An angle-dependent inverse-square term in two dimensions

(a) In polar coordinates in two dimensions, let K = −∇² + r² + V(θ)/r² with V = 1 + (1/10) cos 2θ − (1/20) cos 3θ (ħ²/2m = 1). Decide whether K is bounded below, and if so enclose its lowest energy E₀.
(b) As in (a), with V = 1 + (1/10) cos 2θ − (1/10) cos 3θ.
(c) As in (a), with V = 1 + (1/10) cos 2θ − cos 3θ.

Bounds are rounded outwards (lower ones down, upper ones up). Gaps and percentages come from the rounded numbers as printed.

(a) Let Λ be the lowest level of the angular operator H = −d²/dθ² + V. The radial problem has Λ/r², so by Hardy's inequality K is bounded below if Λ > 0, and not if Λ < 0. The ground state of H has no node, so work among states even in θ. With c = cos θ ∈ [−1, 1], V = −c³/5 + c²/5 + 3c/20 + 9/10.

For real W(θ), integrating ‖ψ′ + Wψ‖² by parts gives H = A†A + U, with A = d/dθ + W and U = V + W′ − W². As A†A ≥ 0, Λ ≥ inf U, and a number lies under U if the difference can be written with no negative term. With W = (bc² + ac) sin θ, U = b²c⁶ + 2abc⁵ + (a² − b²)c⁴ + (−2ab + 3b − 1/5)c³ + (−a² + 2a + 1/5)c² + (3/20 − 2b)c + 9/10 − a, and inf U is largest near a = −0.0862 and b = 0.0752. For W = (3c²/40 − 7c/80) sin θ,
  W′ = 9c³/40 − 7c²/40 − 3c/20 + 7/80 and W² = −9c⁶/1600 + 21c⁵/1600 − 13c⁴/6400 − 21c³/1600 + 49c²/6400
  U = 9c⁶/1600 − 21c⁵/1600 + 13c⁴/6400 + 61c³/1600 + 111c²/6400 + 79/80
  U − 197/200 = (c + 5/6)²[(9/1600)c²(c − 2)² + (21/1600)(c − 3/14)² + 37/26880] + (7c/11520 + 389/345600) ≥ 0
so Λ ≥ 197/200 = 0.985.

Take ψ = 1 − c²/15, so that ψ′ = (2c/15) sin θ. Averaging over the normalized measure, ⟨cⁿ⁺²⟩/⟨cⁿ⟩ = (n + 1)/(n + 2) and odd moments vanish, so ⟨c²⟩ = 1/2, ⟨c⁴⟩ = 3/8 and ⟨c⁶⟩ = 5/16. Then
  norm = ⟨c⁴/225 − 2c²/15 + 1⟩ = 1/600 − 1/15 + 1 = 187/200
  kinetic = ⟨−4c⁴/225 + 4c²/225⟩ = −1/150 + 2/225 = 1/450
  potential = ⟨−c⁷/1125 + c⁶/1125 + 41c⁵/1500 − 17c⁴/750 − 11c³/50 + 2c²/25 + 3c/20 + 9/10⟩ = 1/3600 − 17/2000 + 1/25 + 9/10 = 4193/4500
and Λ ≤ (1/450 + 4193/4500)/(187/200) = 934/935 < 0.99894.

So K is bounded below. Its Friedrichs extension has E₀ = 2(1 + √Λ), which increases with Λ: E₀ ≥ 2(1 + √(197/200)) = 2 + √394/10 > 3.98494 and E₀ ≤ 2(1 + √(934/935)) = 2 + 2√873290/935 < 3.99894.

So 3.98494 ≤ E₀ ≤ 3.99894, a gap of 0.35% of E₀ itself. Numerically (uncertified) E₀ ≈ 3.998611. On the same scale the lower bound misses it by 0.34%, and the upper by 0.0082%.

(b) With c = cos θ ∈ [−1, 1], V = −2c³/5 + c²/5 + 3c/10 + 9/10.

With W = (bc² + ac) sin θ, U = b²c⁶ + 2abc⁵ + (a² − b²)c⁴ + (−2ab + 3b − 2/5)c³ + (−a² + 2a + 1/5)c² + (3/10 − 2b)c + 9/10 − a, and inf U is largest near a = −0.0733 and b = 0.148. For W = (3c²/20 − 7c/100) sin θ,
  W′ = 9c³/20 − 7c²/50 − 3c/10 + 7/100 and W² = −9c⁶/400 + 21c⁵/1000 + 11c⁴/625 − 21c³/1000 + 49c²/10000
  U = 9c⁶/400 − 21c⁵/1000 − 11c⁴/625 + 71c³/1000 + 551c²/10000 + 97/100
  U − 97/100 = c²(c + 4/5)²[(9/400)(c − 19/15)² + 231/10000] + c²(319c/25000 + 4303/250000) ≥ 0
so Λ ≥ 97/100 = 0.97.

Take ψ = 1 + c/30, so that ψ′ = −(1/30) sin θ. Averaging over the normalized measure, ⟨cⁿ⁺²⟩/⟨cⁿ⟩ = (n + 1)/(n + 2) and odd moments vanish, so ⟨c²⟩ = 1/2 and ⟨c⁴⟩ = 3/8. Then
  norm = ⟨c²/900 + c/15 + 1⟩ = 1/1800 + 1 = 1801/1800
  kinetic = ⟨−c²/900 + 1/900⟩ = −1/1800 + 1/900 = 1/1800
  potential = ⟨−c⁵/2250 − 119c⁴/4500 − 1159c³/3000 + 221c²/1000 + 9c/25 + 9/10⟩ = −119/12000 + 221/2000 + 9/10 = 12007/12000
and Λ ≤ (1/1800 + 12007/12000)/(1801/1800) = 36041/36020 < 1.0006.

So K is bounded below. Its Friedrichs extension has E₀ = 2(1 + √Λ), which increases with Λ: E₀ ≥ 2(1 + √(97/100)) = 2 + √97/5 > 3.9697 and E₀ ≤ 2(1 + √(36041/36020)) < 4.0006.

So 3.9697 ≤ E₀ ≤ 4.0006, a gap of 0.77% of E₀ itself. Numerically (uncertified) E₀ ≈ 3.99819. On the same scale the lower bound misses it by 0.71%, and the upper by 0.060%.

(c) With c = cos θ ∈ [−1, 1], V = −4c³ + c²/5 + 3c + 9/10.

With W = (bc² + a) sin θ, U = b²c⁶ + (2ab − b²)c⁴ + (3b − 4)c³ + (a² − 2ab + 1/5)c² + (a − 2b + 3)c + 9/10 − a², and inf U is largest near a = −0.253 and b = 1.33. For W = (27c²/20 − 11/40) sin θ,
  W′ = 81c³/20 − 119c/40 and W² = −729c⁶/400 + 513c⁴/200 − 1309c²/1600 + 121/1600
  U = 729c⁶/400 − 513c⁴/200 + c³/20 + 1629c²/1600 + c/40 + 1319/1600
  U − 13/16 = (1/76)(c + 19/20)² + (729/400)c²(c² − 2/3)² + c²(c + 1)(37/200 − 27c/200) + 303c²/30400 ≥ 0
so Λ ≥ 13/16 > 0.812.

Take ψ = 1 + c/4, so that ψ′ = −(1/4) sin θ. Averaging over the normalized measure, ⟨cⁿ⁺²⟩/⟨cⁿ⟩ = (n + 1)/(n + 2) and odd moments vanish, so ⟨c²⟩ = 1/2 and ⟨c⁴⟩ = 3/8. Then
  norm = ⟨c²/16 + c/2 + 1⟩ = 1/32 + 1 = 33/32
  kinetic = ⟨−c²/16 + 1/16⟩ = −1/32 + 1/16 = 1/32
  potential = ⟨−c⁵/4 − 159c⁴/80 − 297c³/80 + 281c²/160 + 69c/20 + 9/10⟩ = −477/640 + 281/320 + 9/10 = 661/640
and Λ ≤ (1/32 + 661/640)/(33/32) = 227/220 < 1.032.

So K is bounded below. Its Friedrichs extension has E₀ = 2(1 + √Λ), which increases with Λ: E₀ ≥ 2(1 + √(13/16)) = 2 + √13/2 > 3.802 and E₀ ≤ 2(1 + √(227/220)) = 2 + √12485/55 < 4.032.

So 3.802 ≤ E₀ ≤ 4.032, a gap of 5.8% of E₀ itself. Numerically (uncertified) E₀ ≈ 3.9425. On the same scale the lower bound misses it by 3.6%, and the upper by 2.3%.